Grand potential of free fermions on the CdSO₄ net at T = 1

The infinite CdSO₄ net has sites A and B in each cell (r₁,r₂,r₃). The bonds are A–A(0,1,0), A–B, A–B(0,0,−1), B–B(1,0,0) and their translates, where a bare letter means cell 0. Spinless fermions hop with the one-particle matrix h, whose elements are −1 on every bond, with site energies 2 on A and 0 on B measured from the chemical potential. With Boltzmann's constant 1, bound W = 1/2 − T ln 2 − Ω, where Ω is the grand potential per site.

Bounds are rounded outwards (lower ones down, upper ones up), and the gaps between them come from the printed numbers. The factor by which the site weights grow is rounded up to a multiple of 1/2.

Over h's eigenvalues ε, Ω = ⟨ε⟩/2 − T⟨ln 2cosh(ε/2T)⟩. So W is the mean of g(x) = ln cosh((1/2)√x) over the spectrum of x = h². As a sum of T ln(1 + x/ν²) over Matsubara frequencies ν, g has derivatives of alternating sign. The absolute entries of h map the site weights (3, 2) to (16, 10), at most 11/2 times as much, so x ≤ 121/4.

Summing the squares in a row of hᵏ gives the diagonal of h²ᵏ.
At A, h²: 2² + 4×1² = 8; h⁴: 8² + 2×4² + 2×2² + 12×1² = 116; h⁶: 28² + 2×19² + 2×11² + 2×6² + 6×4² + 10×2² + 24×1² = 1980; h⁸: 116² + 2×80² + 2×36² + 2×34² + 2×24² + 4×23² + 4×15² + 4×12² + 4×8² + 4×6² + 18×4² + 4×3² + 22×2² + 32×1² = 36748.
At B, h²: 4×1² = 4; h⁴: 4² + 2×2² + 12×1² = 36; h⁶: 2×11² + 2×7² + 5×4² + 12×2² + 24×1² = 492; h⁸: 3×36² + 4×23² + 2×16² + 4×15² + 2×10² + 4×8² + 4×6² + 22×4² + 4×3² + 22×2² + 32×1² = 8524.

For k = 0, 1, …, the moments mₖ = ⟨xᵏ⟩ begin 1, 6, 76, 1236, 22636, 444156, 9132460, 194494152. The means of (121/4 − x)xᵏ begin 97/4, 211/2, 1063, 14753, 240583, 4303259.

A Gauss, Radau or Lobatto rule replaces the spectrum by a few weighted nodes with the same moments up to order K, fixing none, one or both ends of x's range as nodes. The others are the roots of a polynomial that is orthogonal under the weight which vanishes at those ends. The rule integrates a Hermite interpolant of g, whose remainder has one sign, so rules with a node at 0 give lower bounds and the others upper bounds.
K = 1: Lobatto gives (97/121) g(0) + (24/121) g(121/4), so W ≥ 0.408.
   Gauss gives g(6), so W ≤ 0.615.
K = 2: Radau gives (10/19) g(0) + (9/19) g(38/3), so W ≥ 0.527.
   Radau gives 0.9363 g(422/97) + 0.06369 g(121/4) ≈ 0.4371 + 0.1313, so W ≤ 0.569.
K = 3: Lobatto gives 0.4555 g(0) + 0.5190 g(2126/211) + 0.02547 g(121/4) ≈ 0 + 0.4852 + 0.0525, so W ≥ 0.5377.
   Gauss, from the roots of 2x² − 39x + 82, gives 0.7550 g((39 − √865)/4) + 0.2450 g((39 + √865)/4) ≈ 0.2067 + 0.3407, so W ≤ 0.5474.
K = 4: Radau, from the roots of 41x² − 1047x + 4816, gives (825/2408) g(0) + 0.50601 g(6.0180) + 0.151386 g(19.5185) ≈ 0 + 0.31168 + 0.23129, so W ≥ 0.5429.
   Radau, from the roots of 3906x² − 65497x + 113726, gives 0.698181 g(1.96712) + 0.2915065 g(14.80118) + 0.0103124 g(121/4) ≈ 0.159212 + 0.364844 + 0.021253, so W ≤ 0.5454.
K = 5: Lobatto, from the roots of 56863x² − 1293209x + 5078496, gives 0.3070 g(0) + 0.49964 g(5.0471) + 0.188805 g(17.6954) + 0.004538 g(121/4) ≈ 0 + 0.26515 + 0.26903 + 0.00935, so W ≥ 0.54353.
   Gauss, from the roots of 55x³ − 1781x² + 13802x − 15436, gives 0.584525 g(1.34075) + 0.3173978 g(9.90273) + 0.09807754 g(21.1383) ≈ 0.092934 + 0.292759 + 0.158464, so W ≤ 0.54416.

Gaps are relative to the last row's midpoint, W ≈ 0.544, and K = 9 is skipped.
K | W ≥ | W ≤ | gap/W
6 | 0.54381 | 0.54400 | 0.035%
7 | 0.543860 | 0.543910 | 0.0092%
8 | 0.543883 | 0.543898 | 0.0028%
10 | 0.5438890 | 0.5438903 | 0.00024%
11 | 0.54388931 | 0.54388967 | 6.6×10⁻⁵%
These rules and 14 exact moments took 0.2 s. The high-temperature series begins 3/4 − 19/48 + 103/240 − 96203/161280 ≈ 0.1868, with growing terms from the second on. At K = 8, knowing only x ≤ 121/2 gives W ≤ 0.543904, and having no ceiling W ≤ 0.543910, which multiply the gap by 1.4 and 1.8.

The derivatives of ½√x tanh(√x/2T) and of √x alternate too. At K = 11, the first gives the energy −0.3540262 ≤ ⟨H − μN⟩ ≤ −0.3540216 per site, hence for the entropy s = (⟨H − μN⟩ − Ω)/T, 0.3830102 ≤ s ≤ 0.3830153. The second gives −0.542 ≤ Ω ≤ −0.515 at T = 0.